Anticommutation bounds for the Γ model on a 15-site fragment of the honeycomb lattice

With Pauli matrices X, Y, Z on 15 sites, H is the sum of
YᵢZⱼ + ZᵢYⱼ on i–j = 1–6, 7–8, 9–13, 14–15
XᵢZⱼ + ZᵢXⱼ on i–j = 1–2, 3–4, 5–6, 7–11, 8–12, 13–14
XᵢYⱼ + YᵢXⱼ on i–j = 4–7, 5–8, 6–9, 10–11, 12–13
Bound its lowest eigenvalue E₀.

Bounds, including those on the stars' eigenvalues, are rounded outwards (lower ones down, upper ones up). Percentages come from the printed bounds.

The 30 terms alone give E₀ ≥ −30×1 = −30. If strings P anticommute in pairs, (Σ cP)² = Σ c². Split H into such groups, and add up their minima:
  Y₁Z₆ + Z₅X₆ + Y₆X₉ ≥ −√3
  Z₁Y₆ + X₅Z₆ + X₆Y₉ ≥ −√3
  Y₇Z₈ + X₈Z₁₂ + X₅Y₈ ≥ −√3
  Z₇Y₈ + Z₈X₁₂ + Y₅X₈ ≥ −√3
  Y₉Z₁₃ + X₁₃Z₁₄ + X₁₂Y₁₃ ≥ −√3
  Z₉Y₁₃ + Z₁₃X₁₄ + Y₁₂X₁₃ ≥ −√3
  X₃Z₄ + X₄Y₇ ≥ −√2
  Z₃X₄ + Y₄X₇ ≥ −√2
  X₇Z₁₁ + Y₁₀X₁₁ ≥ −√2
  Z₇X₁₁ + X₁₀Y₁₁ ≥ −√2
  the 4 terms left, one by one, ≥ −4
So E₀ ≥ −6×√3 − 4×1 − 4×√2 ≥ −20.050.

Halving some terms between two groups does better:
  0.5Y₁Z₆ + Z₁X₂ ≥ −√1.25
  0.5Y₁Z₆ + Z₅X₆ + Y₆X₉ ≥ −1.5
  0.5Z₁Y₆ + X₁Z₂ ≥ −√1.25
  0.5Z₁Y₆ + X₅Z₆ + X₆Y₉ ≥ −1.5
  Y₇Z₈ + X₈Z₁₂ + X₅Y₈ ≥ −√3
  Z₇Y₈ + Z₈X₁₂ + Y₅X₈ ≥ −√3
  Y₉Z₁₃ + 0.5X₁₃Z₁₄ + X₁₂Y₁₃ ≥ −1.5
  Z₉Y₁₃ + 0.5Z₁₃X₁₄ + Y₁₂X₁₃ ≥ −1.5
  Y₁₄Z₁₅ + 0.5X₁₃Z₁₄ ≥ −√1.25
  Z₁₄Y₁₅ + 0.5Z₁₃X₁₄ ≥ −√1.25
  X₃Z₄ + X₄Y₇ ≥ −√2
  Z₃X₄ + Y₄X₇ ≥ −√2
  X₇Z₁₁ + Y₁₀X₁₁ ≥ −√2
  Z₇X₁₁ + X₁₀Y₁₁ ≥ −√2
So E₀ ≥ −4×√1.25 − 4×1.5 − 2×√3 − 4×√2 ≥ −19.594.

Or split H into stars, each with half of each of one site's bonds. Their lowest eigenvalues are at least −1.367 for {1,4,5,9,11,12,14}, −1 for {2,3,10,15} and −1.708 for {6,7,8,13}, so E₀ ≥ −20.401.

From above, take a stabilizer state with Y₁₄Z₁₅ = Z₁₄Y₁₅ = X₁Z₂ = Z₁X₂ = X₄Y₇ = Y₄X₇ = X₅Y₈ = Y₅X₈ = X₆Y₉ = Y₆X₉ = X₁₀Y₁₁ = Y₁₀X₁₁ = X₁₂Y₁₃ = Y₁₂X₁₃ = −1. The other 16 terms average 0, as each anticommutes with one of these (Y₁Z₆ with X₁Z₂, Z₁Y₆ with X₁Z₂, Y₇Z₈ with Y₄X₇, Z₇Y₈ with X₄Y₇, Y₉Z₁₃ with Y₆X₉, Z₉Y₁₃ with X₆Y₉, X₃Z₄ with X₄Y₇, Z₃X₄ with Y₄X₇, …). So E₀ ≤ −14×1 = −14.

A Lanczos vector on 32,768 states certifies E₀ ≤ −17.74957. Relative to that upper bound, the groups are 10% off, the stars 15% and the stabilizer state 21%. A moment bound minimizes ⟨H⟩ requiring only ⟨O†O⟩ ≥ 0, for O in the span of 1 and:
  the 45 single Paulis (945 moments after symmetry, 0.2 s): no gain over −30
  the 30 terms, knowing only which anticommute (Lovász): E₀ ≥ −19.514, 9.9% off
  the terms, with their true products (408 moments, 0.1 s): E₀ ≥ −19.514, 9.9% off

Uncertified means of each type of term:
term | Lovász | last relaxation | a ground state
YZ | −0.615 | −0.615 | −0.554
ZY | −0.615 | −0.615 | −0.593
XZ | −0.662 | −0.662 | −0.574
ZX | −0.663 | −0.663 | −0.637
XY | −0.664 | −0.664 | −0.621
YX | −0.664 | −0.664 | −0.559